The order of the levels of the cubic soft-core Coulomb potential

In the continuum in three dimensions, H = −½∇² + V(r) in atomic units, with V(r) = −1/(r³ + 1)^(1/3). A level's label starts with its number of radial nodes plus ℓ + 1. In what order do the lowest levels come, and how short a proof does each step have?

Bounds are rounded outwards (lower ones down, upper ones up), and each staircase's heights away from the curve that it bounds, sometimes with an extra margin. Gaps between levels come from the printed numbers.

At a fixed energy ε, w = √r times the radial function obeys w″ = Qw in the variable ln r, with Q = (ℓ + ½)² + 2r²(V − ε). By Sturm's theorem its zeros count the sector's levels below ε, and raising Q can only remove zeros. So a staircase above Q can prove that one level is below ε, and a staircase below Q that the next is above. The table lists consecutive levels from a validated integration, with the running number of states, not counting spin. It then gives the gap to the next level, between the middles of their intervals and relative to the lower one's binding energy, a separating ε, and the fewest steps found for the two staircases, with at most 60 each and round radii.

level | E between | states | gap | ε | steps
1s | −0.3095 and −0.3094 | 1 | 61% | −0.18 | 5 + 3
2p | −0.1200 and −0.1199 | 4 | 18% | −0.109 | 15 + 21
2s | −0.09839 and −0.09838 | 5 | 44% | −0.07 | 8 + 3
3d | −0.05539 and −0.05538 | 10 | 2.5% | – | none found
3p | −0.05400 and −0.05399 | 13 | 12% | −0.051 | 33 + 34
3s | −0.04732 and −0.04731 | 14 | 34% | −0.036 | 11 + 3
4f | −0.0312377 and −0.0312376 | 21 | 0.22% | – | none found
4d | −0.0311705 and −0.0311704 | 26 | 1.9% | – | none found
4p | −0.030583 and −0.030582 | 29 | – | – | –

Two of these pairs of staircases are written out below. On a step of height ±k², let a be k times its length in ln r. Then y = w′/w becomes k(y + k tanh a)/(k + y tanh a) for +k², and k(y − k tan a)/(k + y tan a) for −k². A finite first step starts w at y = k, and the last step adds a zero if it's entered with y < −k. A wall is an infinitely high step, which starts w at zero or ends the count. Each row gives the radius where a step ends, its height (proved in interval arithmetic), a, the new y and the zeros so far. The proof itself uses unrounded a and y.

For 2p < −0.109, Q = 2.25 + 0.218r² − 2r²/(1 + r³)^(1/3), and a staircase above Q must give at least one zero:
r | height | a | y | zeros
0.92 | 2.26 | – | 1.503 | 0
1.35 | 1.04 | 0.3911 | 1.216 | 0
1.75 | 0.24 | 0.1271 | 0.9725 | 0
2.15 | −0.38 | 0.1269 | 0.7441 | 0
2.55 | −0.9 | 0.1619 | 0.5223 | 0
3 | −1.33 | 0.1874 | 0.2796 | 0
3.6 | −1.71 | 0.2384 | −0.03636 | 0
5.6 | −2.07 | 0.6357 | −1.119 | 0
6.4 | −1.6 | 0.1689 | −1.572 | 0
7.3 | −0.72 | 0.1116 | −2.103 | 0
8.3 | 0.68 | 0.1059 | −2.759 | 0
9.8 | 3.6 | 0.3152 | −3.918 | 0
12 | 9.65 | 0.6291 | −7.366 | 0
18.5 | 39.87 | 2.733 | 7.049 | 1
∞ | wall | – | – | 1

For 2s > −0.109, Q = 0.25 + 0.218r² − 2r²/(1 + r³)^(1/3), and a staircase below Q must give at most one zero:
r | height | a | y | zeros
0.165 | 0.2 | – | 0.4472 | 0
0.31 | 0.08 | 0.1784 | 0.3887 | 0
0.45 | −0.1 | 0.1179 | 0.3066 | 0
0.55 | −0.26 | 0.1023 | 0.2395 | 0
0.66 | −0.46 | 0.1237 | 0.1486 | 0
0.77 | −0.67 | 0.1262 | 0.04380 | 0
0.9 | −0.93 | 0.1504 | −0.1017 | 0
1.05 | −1.22 | 0.1703 | −0.2963 | 0
1.2 | −1.5 | 0.1635 | −0.5191 | 0
1.4 | −1.85 | 0.2097 | −0.8800 | 0
1.7 | −2.32 | 0.2957 | −1.631 | 0
2.15 | −2.91 | 0.4006 | −3.955 | 0
6.1 | −4.31 | 2.165 | −0.2310 | 1
6.9 | −3.83 | 0.2412 | −0.7337 | 1
7.8 | −3.16 | 0.2179 | −1.241 | 1
8.6 | −2.08 | 0.1408 | −1.646 | 1
9.4 | −0.82 | 0.08055 | −2.015 | 1
10.5 | 0.71 | 0.09325 | −2.490 | 1
12 | 3.29 | 0.2422 | −3.055 | 1
14.5 | 7.64 | 0.5231 | −3.681 | 1
∞ | 17.08 | – | k ≈ 4.133 | 1

For 3s < −0.036, Q = 0.25 + 0.072r² − 2r²/(1 + r³)^(1/3), and a staircase above Q must give at least three zeros:
r | height | a | y | zeros
0.71 | 0.3 | – | 0.5477 | 0
1.2 | −0.6 | 0.4065 | 0.1643 | 0
1.75 | −1.7 | 0.4919 | −0.5006 | 0
4.4 | −2.8 | 1.543 | 6.223 | 1
5.9 | −7.1 | 0.7816 | 1.078 | 1
7.8 | −9 | 0.8375 | −1.610 | 1
20 | −10.9 | 3.109 | −1.477 | 2
23 | −7.6 | 0.3853 | −3.316 | 2
28 | 0.8 | 0.1759 | −8.920 | 2
40 | 35.5 | 2.125 | 6.878 | 3
∞ | wall | – | – | 3

For 4f > −0.036, Q = 12.25 + 0.072r² − 2r²/(1 + r³)^(1/3), and a staircase below Q must give no zeros:
r | height | a | y | zeros
7.5 | 1.31 | – | 1.145 | 0
23.5 | −1.64 | 1.463 | −1.154 | 0
∞ | 5.01 | – | k ≈ 2.238 | 0